An electron in a disc with a harmonic potential: local-energy bounds

In effective atomic units, H = −½∇² + 0.0002r² acts in the 2D continuum region r < 8, with ψ = 0 at r = 8. States go as e^(imφ). Bound E, the lowest level with m = −2, from both sides. Levels are counted within that sector.

Bounds, including intermediate ones, are rounded outwards (lower ones down, upper ones up). Gaps and shortfalls come from the printed numbers.

Since 0.0002r² ≥ 0, and the lowest level without it is at least 0.206, E ≥ 0.2060.

Put r = 8x and write the radial function as r² f(x). On 0 < x < 1,
  Hf = [−625x f″ − 3125f′ + 1024x³ f]/(80000x).
The boundary condition is f(1) = 0. If f > 0 inside, E lies between the extremes of the local energy e = Hf/f (Barta). For e to stay finite, f needs f′(0) = 0 and f″(1) = −5f′(1).

Degree 3 allows:
  f = (1 − x)(3 + 3x − 4x²) = 3 − 7x² + 4x³,
  f′ = −14x + 12x²,
  f″ = −14 + 24x,
  80000x·Hf = 52500x − 52500x² + 3072x³ − 7168x⁵ + 4096x⁶,
  e = (13125 + 768x² + 768x³ − 1024x⁴)/(60000 + 60000x − 80000x²).
Expand both polynomials in x^j(1 − x)^(4 − j):
j | numerator | denominator | ratio
0 | 13125 | 60000 | 0.219
1 | 52500 | 300000 | 0.175
2 | 79518 | 460000 | 0.173
3 | 54804 | 260000 | 0.211
4 | 13637 | 40000 | 0.341
The denominators are positive, so f has no other zero and e is a weighted mean of the ratios. Rows 2 and 4, rounded outwards, prove 0.172 ≤ E ≤ 0.341.

Degree 9 does better:
  f = (1 − x)(191 + 191x − 239x² − 241x³ + 134x⁴ + 148x⁵ − 78x⁶ − 21x⁷ + 13x⁸) = 191 − 430x² − 2x³ + 375x⁴ + 14x⁵ − 226x⁶ + 57x⁷ + 34x⁸ − 13x⁹,
  f′ = −860x − 6x² + 1500x³ + 70x⁴ − 1356x⁵ + 399x⁶ + 272x⁷ − 117x⁸,
  f″ = −860 − 12x + 4500x² + 280x³ − 6780x⁴ + 2394x⁵ + 1904x⁶ − 936x⁷,
  80000x·Hf = 3225000x + 26250x² − 7304416x³ − 393750x⁴ + 8034680x⁵ − 2745173x⁶ − 1656000x⁷ + 964961x⁸ − 231424x⁹ + 58368x¹⁰ + 34816x¹¹ − 13312x¹²,
  e = (3225000 + 3251250x − 4053166x² − 4446916x³ + 3587764x⁴ + 842591x⁵ − 813409x⁶ + 151552x⁷ − 79872x⁸ − 21504x⁹ + 13312x¹⁰)/(15280000 + 15280000x − 19120000x² − 19280000x³ + 10720000x⁴ + 11840000x⁵ − 6240000x⁶ − 1680000x⁷ + 1040000x⁸).
Expand both polynomials in x^j(1 − x)^(10 − j):
j | numerator | denominator | ratio
0 | 3225000 | 15280000 | 0.211060
1 | 35501250 | 168080000 | 0.211216
2 | 170333084 | 806000000 | 0.211331
3 | 467172756 | 2211440000 | 0.211253
4 | 809325704 | 3832720000 | 0.211162
5 | 924364143 | 4376400000 | 0.211216
6 | 704759826 | 3334640000 | 0.211345
7 | 354564750 | 1677760000 | 0.211332
8 | 113032816 | 535200000 | 0.211197
9 | 20716821 | 98000000 | 0.211396
10 | 1656602 | 7840000 | 0.211301
Rows 0 and 9, rounded outwards, prove 0.211060 ≤ E ≤ 0.211397. Subdivision sharpens that to 0.211060 ≤ E ≤ 0.211325, with e least at x = 0.

The next level in the sector is Δ ≈ 0.347 higher. Polynomials fitted to flatten e about a numerical solution's energy, checked exactly, give:
degree | lower | upper | gap/Δ | seconds
5 | 0.205 | 0.218 | 0.037 | 0.009
7 | 0.21098 | 0.21155 | 0.0016 | 0.01
9 | 0.211267 | 0.211281 | 4.0e-5 | 0.02
11 | 0.21127410 | 0.21127433 | 6.6e-7 | 0.03

At E ≈ 0.2113 the eigenfunction's series begins 1 − 2.25x² + 1.96x⁴, and f/191 begins 1 − 2.25x² − 0.0105x³ + 1.96x⁴ + 0.0733x⁵. The printed f of degree 9 has ⟨r⟩ ≈ 4.965, against 4.965 for the eigenfunction (both uncertified). Its bounds are 7.6e-4 Δ apart, while its mean energy is only 3.7e-9 Δ above E (from unrounded values). The comparison bound falls short of the best upper bound by 0.015 Δ (potential's minimum).

Local-energy bounds on the same level with ∂ψ/∂r = −σψ at r = 8:
σ | lower | upper
0 | 0.08146 | 0.08147
0.1 | 0.10067 | 0.10068
1 | 0.17018 | 0.17019
∞ (ψ = 0) | 0.21127 | 0.21128